Certifying the spin gap of a sawtooth ring of 3 triangles in the Hubbard model

The six sites have one orbital each, and the nine bonds are 1–2–3, 1–3, 1–4, 1–5, 2–4, 2–6, 3–5 and 3–6. The Hamiltonian is H = −t Σ hᵢⱼ + U Σ nᵢ↑nᵢ↓, where hᵢⱼ = Σσ (c†ᵢσ cⱼσ + h.c.) hops along a bond. Here t = 1 and U = 3, so energies are in units of t.

For seven electrons in this finite lattice model, E(S) is the lowest energy with total spin S. Which spin lies lowest, and by how much?

Bounds are rounded outwards (lower ones down, upper ones up). Gaps and percentages come from the rounded numbers.

The one-electron levels are −3.236, −0.618 (twice), 1.236 and 1.618 (twice), so seven free electrons leave an open shell, with one in the orbital at 1.236. Site by site, the frontier orbital is (0.30, 0.30, 0.30, −0.49, −0.49, −0.49) at 1.236.

S | multiplets | free electrons | E(S) ≤ (numerical eigenvector)
1/2 | 210 | −7.71 | −2.365
3/2 | 84 | −5.47 | −1.318
5/2 | 6 | −3.24 | −0.236

The trial states suggest Δ = E(3/2) − E(1/2) ≈ 1.047, but a positive lower bound on Δ needs a lower bound on E(3/2) above −2.365. We minimize ⟨H⟩ over moments for which ⟨A†B⟩ is a positive semidefinite matrix, and verify the dual solution in interval arithmetic. The sector enters as ⟨A†Z⟩ = 0 for Z = Σnᵢ − 7 and the total Sᶻ − S and S⁺, which annihilate a multiplet's top state. Operators that lead to an impossible sector are set to annihilate the state. Moments are averaged over the six permutations of the sites that preserve H. Rung 0 draws A and B from 1, cᵢσ, nᵢ, nᵢ↑nᵢ↓, cᵢ↑cᵢ↓ and the spins Sᵢ, and each later rung adds a family, all together with adjoints, spin-rotated images and i ↔ j.

rung | added | moments | seconds | E(1/2) ≥ | E(3/2) ≥ | Δ ≥ | Δ ≤
0 | – | 52 and 52 | 0.07 | −4.691 | −2.473 | −0.108 | 3.373
1 | nᵢ↓cᵢ↑ on the 6 sites | 72 and 72 | 0.1 | −2.996 | −1.897 | 0.468 | 1.678
2 | Sᶻᵢcⱼ↑ + S⁻ᵢcⱼ↓ on the 9 bonds | 173 and 173 | 0.3 | −2.575 | −1.572 | 0.793 | 1.257
3 | Sᶻᵢcₖ↑ + S⁻ᵢcₖ↓ on the 6 pairs i, k two bonds apart | 276 and 276 | 0.5 | −2.510 | −1.507 | 0.858 | 1.192
4 | c†ⱼ↓cᵢ↑cᵢ↓ on the 9 bonds | 433 and 433 | 0.8 | −2.481 | −1.466 | 0.899 | 1.163
5 | nᵢcⱼ↑ on the 9 bonds | 614 and 614 | 2.5 | −2.436 | −1.381 | 0.984 | 1.118
6 | c†c and cc on all 15 pairs (the D, Q and G conditions) | 681 and 681 | 3.8 | −2.416 | −1.319 | 1.046 | 1.098

Rung 1 is the first to prove Δ > 0, and the last bracket is 5.0% as wide as the expected gap. For the other spins, a certified diagonalization gives E(5/2) ≥ −0.237. So the ground state is a doublet, and these bounds put every other spin at least 1.046 higher. Here the sectors are small enough for verified Cholesky factorizations of H − E. With the numerical eigenvectors they give −2.3657 ≤ E(1/2) ≤ −2.3656 and −1.3189 ≤ E(3/2) ≤ −1.3188, so 1.0467 ≤ Δ ≤ 1.0469. The differences of each rung's two lower bounds, 1.099, 1.003, 1.003, 1.015, 1.055 and 1.097 from rung 1 on, are only estimates. At rung 6, a rotation-invariant mixture with only ⟨S²⟩ ≥ 15/4 has 308 moments and gives E(3/2) ≥ −1.726, a loss of 0.407. Keeping Sᶻ = 3/2 but dropping the condition on S⁺ gives −1.319, with no loss at these digits.

Some uncertified moments at rung 6, beside the symmetry-averaged trial states', are:

moment | S = 1/2, optimum | S = 1/2, trial | S = 3/2, optimum | S = 3/2, trial
⟨Sᶻ₁⟩ | 0.003 | −0.006 | 0.195 | 0.195
⟨Sᶻ₄⟩ | 0.164 | 0.173 | 0.305 | 0.305
⟨h₁₂⟩ | 0.636 | 0.651 | 0.575 | 0.575
⟨h₁₄⟩ | 0.816 | 0.823 | 0.560 | 0.560
electrons per orbital at −3.236 | 1.959 | 1.961 | 1.972 | 1.972
electrons per orbital at −0.618 | 1.847 | 1.863 | 1.443 | 1.443
electrons per orbital at 1.236 | 0.945 | 0.967 | 1.011 | 1.011
electrons per orbital at 1.618 | 0.201 | 0.173 | 0.565 | 0.565

For other values of U the first rungs give these lower bounds on Δ.

U | E(1/2) ≤ | E(3/2) ≤ | difference | rung 1 | rung 2 | rung 3 | rung 4 | rung 5 | rung 6
−8 | −28.154 | −20.838 | 7.316 | 6.986 | 7.035 | 7.079 | 7.131 | 7.286 | 7.315
−2 | −12.172 | −9.175 | 2.997 | 2.827 | 2.873 | 2.912 | 2.932 | 2.990 | 2.996
1 | −5.735 | −3.991 | 1.744 | 1.538 | 1.637 | 1.674 | 1.697 | 1.737 | 1.743
2 | −3.957 | −2.611 | 1.346 | 0.941 | 1.155 | 1.215 | 1.248 | 1.318 | 1.345
4 | −0.927 | −0.094 | 0.833 | 0.104 | 0.533 | 0.595 | 0.640 | 0.733 | 0.832
8 | 3.988 | 4.409 | 0.421 | −0.634 | 0.016 | 0.067 | 0.111 | 0.218 | 0.410
16 | 12.569 | 12.663 | 0.094 | −1.058 | −0.309 | −0.249 | −0.212 | −0.094 | 0.067